Local energies for the Bose–Hubbard model on an open chain of three sites

The bonds ⟨ij⟩ are 1–2, 2–3. N bosons have H = −Σ t(bᵢ†bⱼ + bⱼ†bᵢ) + Σ U nᵢ(nᵢ − 1)/2. Enclose the lowest eigenvalue E₀ for
  (a) N = 3; t = 3; U = 4
  (b) N = 3; t = 1; U = 3
  (c) N = 3; t = 1; U = −1

Bounds are rounded outwards (lower ones down, upper ones up). Percentages come from the rounded numbers as printed.

(a) Use the symmetric wavefunction ψ of the N positions, labelled by the sites' occupations. A hop from a site with n bosons then carries a factor n. No off-diagonal element is positive, so by Perron–Frobenius some ground state is nonnegative and has every symmetry. Up to the site permutation (1 3), the amplitudes (with their weights) are ψ₁ on 300 (2), ψ₂ on 210 (6), ψ₃ on 201 (6), ψ₄ on 120 (6), ψ₅ on 111 (6), ψ₆ on 030 (1). The weight w counts the configurations that share an amplitude, times N!/Π nᵢ!. H is symmetric for the squared norm Σ wψ², and ⟨H⟩ = Σ wψ(Hψ)/Σ wψ². On the amplitudes, H acts as
  (Hψ)₁ = 12ψ₁ − 9ψ₂
  (Hψ)₂ = −3ψ₁ + 4ψ₂ − 3ψ₃ − 6ψ₄
  (Hψ)₃ = −3ψ₂ + 4ψ₃ − 6ψ₅
  (Hψ)₄ = −6ψ₂ + 4ψ₄ − 6ψ₅ − 3ψ₆
  (Hψ)₅ = −6ψ₃ − 6ψ₄
  (Hψ)₆ = −18ψ₄ + 12ψ₆
The row sums are 3, −8, −5, −11, −12, −6, so E₀ ≥ −12 (Gershgorin).

For any positive ψ, the lowest level is a weighted average of the entry-by-entry ratios Hψ/ψ, as the overlap of ψ with that nonnegative ground state shows. So the least ratio is a lower bound (Barta), while ⟨H⟩ is an upper bound. ψ = (1, 2, 2, 3, 3, 3) gives Hψ = (−6, −19, −16, −27, −30, −18), with ratios −6, −9.5, −8, −9, −10, −6. The least gives E₀ ≥ −10, and ⟨H⟩ = (−12 − 228 − 192 − 486 − 540 − 54)/(2 + 24 + 24 + 54 + 54 + 9) = −1512/167 ≤ −9.0538.

ψ = (6, 13, 12, 19, 20, 17) gives Hψ = (−45, −116, −111, −173, −186, −138), with ratios of about −7.5, −8.92, −9.25, −9.11, −9.3, −8.12. The least gives E₀ ≥ −93/10 = −9.3, and ⟨H⟩ = (−540 − 9048 − 7992 − 19722 − 22320 − 2346)/(72 + 1014 + 864 + 2166 + 2400 + 289) ≤ −9.1062.

ψ = (24, 56, 54, 83, 90, 71) gives Hψ = (−216, −508, −492, −757, −822, −642), with ratios of about −9, −9.07, −9.11, −9.12, −9.13, −9.04. The least gives E₀ ≥ −137/15 ≥ −9.1334, and ⟨H⟩ = (−10368 − 170688 − 159408 − 376986 − 443880 − 45582)/(1152 + 18816 + 17496 + 41334 + 48600 + 5041) ≤ −9.1129.

Hence −9.1334 ≤ E₀ ≤ −9.1129, a gap of 0.22% of the trial energy's depth below the best unsymmetrized configuration (at 0). Numerically (uncertified) E₀ ≈ −9.1130, so the lower bound has over 99% of the slack.

(b) Now
  (Hψ)₁ = 9ψ₁ − 3ψ₂
  (Hψ)₂ = −ψ₁ + 3ψ₂ − ψ₃ − 2ψ₄
  (Hψ)₃ = −ψ₂ + 3ψ₃ − 2ψ₅
  (Hψ)₄ = −2ψ₂ + 3ψ₄ − 2ψ₅ − ψ₆
  (Hψ)₅ = −2ψ₃ − 2ψ₄
  (Hψ)₆ = −6ψ₄ + 9ψ₆
The row sums are 6, −1, 0, −2, −4, 3, so E₀ ≥ −4.

ψ = (1, 3, 3, 4, 6, 3) gives Hψ = (0, −3, −6, −9, −14, 3), with ratios of about 0, −1, −2, −2.25, −2.33, 1. The least gives E₀ ≥ −7/3 ≥ −2.3334, and ⟨H⟩ = (−54 − 108 − 216 − 504 + 9)/(2 + 54 + 54 + 96 + 216 + 9) = −873/431 ≤ −2.0255.

ψ = (2, 5, 6, 8, 13, 5) gives Hψ = (3, −9, −13, −17, −28, −3), with ratios of about 1.5, −1.8, −2.17, −2.125, −2.15, −0.6. The least gives E₀ ≥ −13/6 ≥ −2.1667, and ⟨H⟩ = (12 − 270 − 468 − 816 − 2184 − 15)/(8 + 150 + 216 + 384 + 1014 + 25) = −1247/599 ≤ −2.0818.

ψ = (8, 27, 36, 46, 78, 25) gives Hψ = (−9, −55, −75, −97, −164, −51), with ratios of about −1.125, −2.04, −2.08, −2.11, −2.10, −2.04. The least gives E₀ ≥ −97/46 ≥ −2.1087, and ⟨H⟩ = (−144 − 8910 − 16200 − 26772 − 76752 − 1275)/(128 + 4374 + 7776 + 12696 + 36504 + 625) ≤ −2.0941.

Hence −2.1087 ≤ E₀ ≤ −2.0941, a gap of 0.70% of the trial energy's depth below the best unsymmetrized configuration (at 0). Numerically E₀ ≈ −2.0944, so the lower bound has 98% of the slack.

(c) Now
  (Hψ)₁ = −3ψ₁ − 3ψ₂
  (Hψ)₂ = −ψ₁ − ψ₂ − ψ₃ − 2ψ₄
  (Hψ)₃ = −ψ₂ − ψ₃ − 2ψ₅
  (Hψ)₄ = −2ψ₂ − ψ₄ − 2ψ₅ − ψ₆
  (Hψ)₅ = −2ψ₃ − 2ψ₄
  (Hψ)₆ = −6ψ₄ − 3ψ₆
The row sums are −6, −5, −4, −6, −4, −9, so E₀ ≥ −9.

ψ = (2, 2, 1, 2, 1, 4) gives Hψ = (−12, −9, −5, −12, −6, −24), with ratios −6, −4.5, −5, −6, −6, −6. The least gives E₀ ≥ −6, and ⟨H⟩ = (−48 − 108 − 30 − 144 − 36 − 96)/(8 + 24 + 6 + 24 + 6 + 16) = −11/2 = −5.5.

ψ = (7, 6, 3, 8, 4, 18) gives Hψ = (−39, −32, −17, −46, −22, −102), with ratios of about −5.57, −5.33, −5.67, −5.75, −5.5, −5.67. The least gives E₀ ≥ −23/4 = −5.75, and ⟨H⟩ = (−546 − 1152 − 306 − 2208 − 528 − 1836)/(98 + 216 + 54 + 384 + 96 + 324) = −1644/293 ≤ −5.6109.

ψ = (24, 21, 11, 31, 15, 71) gives Hψ = (−135, −118, −62, −174, −84, −399), with ratios of about −5.625, −5.62, −5.64, −5.61, −5.6, −5.62. The least gives E₀ ≥ −62/11 ≥ −5.6364, and ⟨H⟩ = (−6480 − 14868 − 4092 − 32364 − 7560 − 28329)/(1152 + 2646 + 726 + 5766 + 1350 + 5041) ≤ −5.6167.

Hence −5.6364 ≤ E₀ ≤ −5.6167, a gap of 0.75% of the trial energy's depth below the best unsymmetrized configuration (at −3). Numerically E₀ ≈ −5.6168, so the lower bound has over 99% of the slack.